A ground-state bootstrap for a spin-½ chain with XYY, YYX, YYZ, ZYY and YY terms

Each site n ∈ ℤ has a spin ½, with Pauli matrices Xₙ, Yₙ, Zₙ, and

H = Σₙ [XₙYₙ₊₁Yₙ₊₂ + YₙYₙ₊₁Xₙ₊₂ − 0.5 (YₙYₙ₊₁Zₙ₊₂ + ZₙYₙ₊₁Yₙ₊₂) − 0.75 YₙYₙ₊₁].

Without a trial state, bound ⟨XₙXₙ₊₂⟩ and the energy per site, e, in every translation-invariant ground state.

Bounds are rounded outwards (lower ones down, upper ones up). Widths and percentages come from the printed bounds.

A ground state is stationary and no local operator A can lower its energy, so ⟨[H, A]⟩ = 0 and ⟨A†[H, A]⟩ ≥ 0. Here

[H, Xₙ] = 2i(0.75Yₙ₋₁Zₙ + 0.75ZₙYₙ₊₁ − Xₙ₋₂Yₙ₋₁Zₙ − 0.5Yₙ₋₂Yₙ₋₁Yₙ + 0.5Zₙ₋₂Yₙ₋₁Zₙ − Xₙ₋₁ZₙYₙ₊₁ − Yₙ₋₁ZₙXₙ₊₁ + 0.5Yₙ₋₁ZₙZₙ₊₁ + 0.5Zₙ₋₁ZₙYₙ₊₁ − 0.5YₙYₙ₊₁Yₙ₊₂ − ZₙYₙ₊₁Xₙ₊₂ + 0.5ZₙYₙ₊₁Zₙ₊₂),
[H, Yₙ] = 2i(0.5Yₙ₋₂Yₙ₋₁Xₙ + Yₙ₋₂Yₙ₋₁Zₙ + 0.5XₙYₙ₊₁Yₙ₊₂ + ZₙYₙ₊₁Yₙ₊₂),
[H, Zₙ] = 2i(−0.75Yₙ₋₁Xₙ − 0.75XₙYₙ₊₁ + Xₙ₋₂Yₙ₋₁Xₙ − Yₙ₋₂Yₙ₋₁Yₙ − 0.5Zₙ₋₂Yₙ₋₁Xₙ + Xₙ₋₁XₙYₙ₊₁ + Yₙ₋₁XₙXₙ₊₁ − 0.5Yₙ₋₁XₙZₙ₊₁ − 0.5Zₙ₋₁XₙYₙ₊₁ + XₙYₙ₊₁Xₙ₊₂ − 0.5XₙYₙ₊₁Zₙ₊₂ − YₙYₙ₊₁Yₙ₊₂).

A semidefinite program over locally translation-invariant density matrices on four spins gives only ⟨XₙXₙ₊₂⟩ ≥ −1. Each line adds one equation, or the real part of one inequality, rescaled and with its strings translated to the origin. It was picked for its gain and brevity, from up to 12 violated ones tried at that step. Its value at the previous optimum and the program's new bound follow.
- A = 2X₁ − iZ₁Y₂: ⟨16X₁ − 8Z₁ + 15Y₁Y₂ − 6Y₁Y₃ − 24X₁Y₂Y₃ − 20Y₁Y₂X₃ + 13Y₁Y₂Z₃ + 15Z₁Y₂Y₃ + 8X₁Y₂Y₄ − 4Z₁Y₂Y₄⟩ ≥ 6 (was 0.00), and still ⟨XₙXₙ₊₂⟩ ≥ −1.
- A = X₁Z₂ + Z₁X₂: ⟨3Y₁Y₂ + 3Y₁Y₃ − 4X₁Y₂Y₃ − 4Y₁Y₂X₃ + 2Y₁Y₂Z₃ + 2Z₁Y₂Y₃ − 2X₁Y₂Y₄ + Z₁Y₂Y₄ − 2Y₁Y₃X₄ + Y₁Y₃Z₄⟩ ≥ 0 (was −3.18), and now ⟨XₙXₙ₊₂⟩ ≥ −0.986.
- A = Y₁: ⟨X₁Y₂Y₃ + Y₁Y₂X₃ + 2Y₁Y₂Z₃ + 2Z₁Y₂Y₃⟩ = 0 (was −0.19), and now ⟨XₙXₙ₊₂⟩ ≥ −0.949.
- A = Y₁Z₂: ⟨3X₁ − 4X₁X₂ + 2X₁Z₂ − 4X₁X₃ + 4Y₁Y₃ + 2Z₁X₃ + 3Y₁X₂Y₃ − 4Y₁X₂Y₃X₄ + 2Y₁X₂Y₃Z₄ − 2Y₁Y₂X₃Z₄ + 4Y₁Y₂Y₃Y₄ − 4Y₁Y₂Z₃Z₄⟩ = 0 (was 8.64), and now ⟨XₙXₙ₊₂⟩ ≥ −0.936.

Starting afresh from e ≤ 1.751:
- A = 2Z₂ + iY₁X₂: ⟨16X₁ − 8Z₁ + 15Y₁Y₂ − 6Y₁Y₃ − 26X₁Y₂Y₃ − 30Y₁Y₂X₃ + 12Y₁Y₂Z₃ + 10Z₁Y₂Y₃ + 8Y₁Y₃X₄ − 4Y₁Y₃Z₄⟩ ≥ 6 (was −55.61), and now e ≤ 0.388.
- A = Z₂ − iY₁X₂: ⟨8X₁ − 4Z₁ − 6Y₁Y₂ − 3Y₁Y₃ + 8X₁Y₂Y₃ + 12Y₁Y₂X₃ − 6Y₁Y₂Z₃ − 4Z₁Y₂Y₃ + 4Y₁Y₃X₄ − 2Y₁Y₃Z₄⟩ ≤ 3 (was 11.70), and now e ≤ 0.206.
- A = X₁Y₂: ⟨3Y₁Y₂ − 6X₁Y₂Y₃ − 2Y₁Y₂X₃ + 2Y₁Y₂Z₃ + 4Z₁Y₂Y₃⟩ ≥ 0 (was −3.15), and now e ≤ 0.110.
The short conditions tried left ⟨XₙXₙ₊₂⟩ ≤ 1 almost or wholly unchanged.

The state may be averaged over complex conjugation and over the Pauli strings that commute with H, which settles many equations. With the remaining ones that fit the window (for single strings A within it), and the inequalities of all A on k adjacent spins, the bounds are as follows. Widths are those of e, relative to the estimate |e| ≈ 1.51961 from the trial state below.

spins | k | equations | ⟨XₙXₙ₊₂⟩ | e | width / |e| | time
3 | 1 | 1 | −1 to 1 | −2.310 to 0.001 | 152% | 0.05 s
4 | 2 | 5 | −0.747 to 0.886 | −1.751 to 0.001 | 115% | 0.09 s
5 | 3 | 22 | −0.280 to 0.383 | −1.5469 to −0.537 | 66% | 2 s
6 | 3 | 92 | −0.220 to 0.330 | −1.541 to −0.553 | 65% | 20 s

A matrix-product state of bond dimension 32 has ⟨XₙXₙ₊₂⟩ = 0.1066 and proves e ≤ −1.51961. On five spins:

conditions | ⟨XₙXₙ₊₂⟩
equations only | −0.894 to 0.916
equations, k = 1 | −0.894 to 0.915
equations, k = 2 | −0.681 to 0.808
equations, k = 3 | −0.280 to 0.383
e ≤ −1.51961 only | −0.058 to 0.208
equations, k = 3, e ≤ −1.51961 | 0.013 to 0.149

The interval from commutators, of width 0.663, is 2.5 times wider than the one from the trial energy, of width 0.266. On five spins positivity alone gives e ≥ −1.5482, and commutators raise that to −1.5469, closing about 5% of its gap to −1.51961. Without a trial state, the best bounds are −0.220 ≤ ⟨XₙXₙ₊₂⟩ ≤ 0.330 and −1.541 ≤ e ≤ −0.553. They come from the first table's row for six spins. The programs' certificates are not printed.